Building Bazley's bound for ¹A₁g, ³Eu and ¹Eu in two electrons on four charges 1/2 (square, R = 3 bohr)

Two electrons move in the continuum around fixed point charges: X(1), X(2), X(3) and X(4) go round a square of side R, where R = 3. In atomic units Ĥ = h₁ + h₂ + 1/r₁₂, with h = −∇²/2 − (1/2)/r_X(1) − (1/2)/r_X(2) − (1/2)/r_X(3) − (1/2)/r_X(4). Energies omit the Coulomb energy among the centres, 4·(1/4)/3 + 2·(1/4)/4.243 ≈ 0.451. The point group is D4h, with X(1) at (2.12, 0, 0), X(2) at (0, 2.12, 0), X(3) at (−2.12, 0, 0) and X(4) at (0, −2.12, 0). In each of the sectors ¹A₁g (totally symmetric), ³Eu (transforming like x) and ¹Eu, the levels are E₀ ≤ E₁ ≤ …, with each multiplet counted once. Which configurations carry the lower bound on E₀?

Bounds are rounded outwards (lower ones down, upper ones up). Gaps and percentages come from the printed numbers.

The states of h below −0.099 are counted by the eigenvalues above 1 of its Birman–Schwinger kernel. Expanding that in 1540 Sturmians, with a bound on the rest, shows that eigenvalue number 30 is at most 0.952, so there are only 29: 5×a₁g + 5×eu + 4×a₂u + 2×b₁g + 2×b₂g + 2×eg + b₂u + b₁u. Gaussian orbitals |i⟩ approximate those, and 2×a₁g + b₁g + b₂g + eg + eu more, marked °, allow for correlation. Bounds on their residuals prove h ≥ Σ eᵢ|i⟩⟨i| − 0.099(1 − P), where P projects on all 37. These are the main ones used below, with their radius about the centre of charge and their e:

orbital | √⟨r²⟩ | e
1a₁g | 2.49 | −0.6554
1eu | 3.34 | −0.4482
1a₂u | 4.12 | −0.3370
2a₁g | 5.86 | −0.2708
1b₁g | 4.6 | −0.2671
1b₂g | 5.7 | −0.2260
1eg | 6.1 | −0.2075
3a₁g | 6.1 | −0.2057
2eu | 7.6 | −0.2003
4a₁g | 11 | −0.1457
3eu | 9.0 | −0.1304
6a₁g° | 7.2 | −0.0718
3b₂g° | 7.1 | −0.0457
6eu° | 7.0 | −0.0232

Without repulsion a configuration has its bare energy, the sum of its e. A state with an electron outside P is only known to lie above −0.6554 − 0.099 = −0.7544, a ceiling on every bound from these orbitals. Bazley's projection restores part of the repulsion: by Cauchy–Schwarz, 1/r₁₂ is at least the operator that is (Q r₁₂ Q)⁻¹ on a set Q of configurations and 0 elsewhere, so that replacement lowers every level. A bound is set either by an eigenvalue of the matrix inside Q or by something left outside. Q starts from the lowest configuration. Each later step adds the lowest one outside if that holds the bound down, and otherwise the one that gains most at that step. The first few give a certificate: with their bare energies D on a diagonal and a rounded matrix M ≥ Q r₁₂ Q, completing squares in D + M⁻¹ − x leaves as many negative ones as there are eigenvalues below x. That is done with the exact M⁻¹ and shown rounded, without terms under 0.0005, and rounding M and x can leave it a little below the table's row for the same configurations. The conclusions use each table's last row, and not these short certificates.

¹A₁g has 7·8/2 (a₁g⊗a₁g) + 6·7/2 (eu⊗eu) + 4·5/2 (a₂u⊗a₂u) + 3·4/2 (b₁g⊗b₁g) + 3·4/2 (b₂g⊗b₂g) + 3·4/2 (eg⊗eg) + 1·2/2 (b₂u⊗b₂u) + 1·2/2 (b₁u⊗b₁u) = 79 configurations. From above, 128 correlated Gaussians give −0.9800, which leaves 0.3308 to recover from bare (1a₁g)².

added to Q | its bare energy | bound set by | E₀ ≥ | recovered
(1a₁g)² | −0.6554 − 0.6554 = −1.3108 | Q's matrix | −1.0014 | 93.5%
(1eu)² | −0.4482 − 0.4482 = −0.8964 | Q's matrix | −0.9963 | 95.1%
1a₁g 2a₁g | −0.6554 − 0.2708 = −0.9262 | Q's matrix | −0.9934 | 95.9%
1a₁g 6a₁g° | −0.6554 − 0.0718 = −0.7272 | Q's matrix | −0.9917 | 96.5%
1a₁g 4a₁g | −0.6554 − 0.1457 = −0.8011 | Q's matrix | −0.9902 | 96.9%
(1a₂u)² | −0.3370 − 0.3370 = −0.6740 | Q's matrix | −0.9893 | 97.2%
1eu 2eu | −0.4482 − 0.2003 = −0.6485 | Q's matrix | −0.9888 | 97.3%
all 79 |  | Q's matrix | −0.9856 | 98.3%

For the first three, with x = −0.995:

rows of M | rows of M⁻¹, to four decimals | diagonal of D + M⁻¹ − x
3.24  −0.87  −0.83 | 0.3359  0.0628  0.0406 | 0.0201
−0.87  4.23  0.66 | 0.0628  0.2524  −0.0196 | 0.3510
−0.83  0.66  5.85 | 0.0406  −0.0196  0.1789 | 0.2477

The quadratic form is about 0.351(v₂ + 0.179v₁ − 0.056v₃)² + 0.247(v₃ + 0.179v₁)² + 0.0010v₁². Outside Q nothing is below 1a₁g 3a₁g at −0.8611, so E₀ ≥ −0.995, against the table's −0.9934.

³Eu has 7·6 (a₁g⊗eu) + 6·3 (eu⊗b₁g) + 6·3 (eu⊗b₂g) + 4·3 (a₂u⊗eg) + 3·1 (eg⊗b₂u) + 3·1 (eg⊗b₁u) = 96 configurations. From above, 256 correlated Gaussians give −0.8668, which leaves 0.2368 to recover from bare 1a₁g 1eu.

added to Q | its bare energy | bound set by | E₀ ≥ | recovered
1a₁g 1eu | −0.6554 − 0.4482 = −1.1036 | Q's matrix | −0.8789 | 94.9%
1eu 2a₁g | −0.4482 − 0.2708 = −0.7190 | Q's matrix | −0.8762 | 96.0%
1eu 1b₁g | −0.4482 − 0.2671 = −0.7153 | Q's matrix | −0.8752 | 96.5%
1eu 6a₁g° | −0.4482 − 0.0718 = −0.5200 | Q's matrix | −0.8744 | 96.8%
1eu 4a₁g | −0.4482 − 0.1457 = −0.5939 | Q's matrix | −0.8735 | 97.2%
1eu 1b₂g | −0.4482 − 0.2260 = −0.6742 | Q's matrix | −0.8729 | 97.4%
1a₁g 6eu° | −0.6554 − 0.0232 = −0.6786 | Q's matrix | −0.8724 | 97.6%
all 96 |  | Q's matrix | −0.8690 | 99.1%

For the first three, with x = −0.877:

rows of M | rows of M⁻¹, to four decimals | diagonal of D + M⁻¹ − x
4.46  −0.83  −0.49 | 0.2316  0.0288  0.0183 | 0.0050
−0.83  6.51  0.26 | 0.0288  0.1575  −0.0046 | 0.3155
−0.49  0.26  5.78 | 0.0183  −0.0046  0.1748 | 0.3365

The quadratic form is about 0.336(v₃ + 0.054v₁ − 0.014v₂)² + 0.315(v₂ + 0.092v₁)² + 0.0013v₁². Outside Q nothing is below 1a₁g 2eu at −0.8557, so E₀ ≥ −0.877, against the table's −0.8752.

¹Eu has 7·6 (a₁g⊗eu) + 6·3 (eu⊗b₁g) + 6·3 (eu⊗b₂g) + 4·3 (a₂u⊗eg) + 3·1 (eg⊗b₂u) + 3·1 (eg⊗b₁u) = 96 configurations. From above, 128 correlated Gaussians give −0.7875, which leaves 0.3161 to recover from bare 1a₁g 1eu.

added to Q | its bare energy | bound set by | E₀ ≥ | recovered
1a₁g 1eu | −0.6554 − 0.4482 = −1.1036 | 1a₁g 2eu | −0.8557 | 78.4%
1a₁g 2eu | −0.6554 − 0.2003 = −0.8557 | Q's matrix | −0.8003 | 96.0%
1eu 1b₁g | −0.4482 − 0.2671 = −0.7153 | Q's matrix | −0.7984 | 96.6%
1eu 1b₂g | −0.4482 − 0.2260 = −0.6742 | Q's matrix | −0.7972 | 96.9%
1a₂u 1eg | −0.3370 − 0.2075 = −0.5445 | Q's matrix | −0.7964 | 97.2%
1a₁g 6eu° | −0.6554 − 0.0232 = −0.6786 | Q's matrix | −0.7957 | 97.4%
1eu 3b₂g° | −0.4482 − 0.0457 = −0.4939 | Q's matrix | −0.7953 | 97.5%
all 96 |  | Q's matrix | −0.7924 | 98.4%

For the first three, with x = −0.8:

rows of M | rows of M⁻¹, to four decimals | diagonal of D + M⁻¹ − x
3.23  −0.87  −0.62 | 0.3274  0.0367  0.0413 | 0.0238
−0.87  7.49  0.24 | 0.0367  0.1378  −0.0022 | 0.0821
−0.62  0.24  4.70 | 0.0413  −0.0022  0.2183 | 0.3030

The quadratic form is about 0.303(v₃ + 0.136v₁ − 0.007v₂)² + 0.0821(v₂ + 0.451v₁)² + 0.0015v₁². Outside Q nothing is below 1a₁g 3eu at −0.7858, so E₀ ≥ −0.8, against the table's −0.7984.

Taking out of the full Q every configuration with an orbital of one symmetry lowers the bounds by:

orbitals | ¹A₁g | ³Eu | ¹Eu
a₁g | 0.3252 (to bare (1a₁g)²) | 0.2346 (to bare 1a₁g 1eu) | 0.3112 (to bare 1a₁g 1eu)
eu | 0.0062 | 0.2346 (to bare 1a₁g 1eu) | 0.3112 (to bare 1a₁g 1eu)
b₁g | 0.0003 | 0.0013 | 0.0023
a₂u | 0.0016 | 0.0006 | 0.0015
b₂g | 0.0001 | 0.0012 | 0.0020
eg | 0.0002 | 0.0006 | 0.0015
b₂u | under 0.0001 | under 0.0001 | under 0.0001
b₁u | under 0.0001 | under 0.0001 | under 0.0001

The full bounds took 27 s. In the vector that attains each (uncertified), the slack comes from the projected repulsion and from replacing h by e. Those two parts reach from the unrounded bound up to that vector's own true energy, and so need not add up to the gap to the Gaussians' upper bound. That gap is also given relative to the ionization energy (the ion's ground energy, from a separate trial function, less this level's upper bound: −0.655 + 0.980 = 0.325 for ¹A₁g, −0.655 + 0.866 = 0.211 for ³Eu, −0.655 + 0.787 = 0.132 for ¹Eu).

sector | leading weights | true − projected repulsion | ⟨h₁ + h₂⟩ − bare | gap
¹A₁g | (1a₁g)² 0.899, 1a₁g 2a₁g 0.046, (1eu)² 0.042 | 0.2904 − 0.2830 = 0.0074 | 0.0008 | 0.0056 (1.7%)
³Eu | 1a₁g 1eu 0.949, 1a₁g 2eu 0.024, 1eu 2a₁g 0.011 | 0.2199 − 0.2178 = 0.0021 | 0.0007 | 0.0022 (1.0%)
¹Eu | 1a₁g 1eu 0.747, 1a₁g 2eu 0.214, 1eu 1b₁g 0.018 | 0.2490 − 0.2417 = 0.0073 | 0.0010 | 0.0049 (3.7%)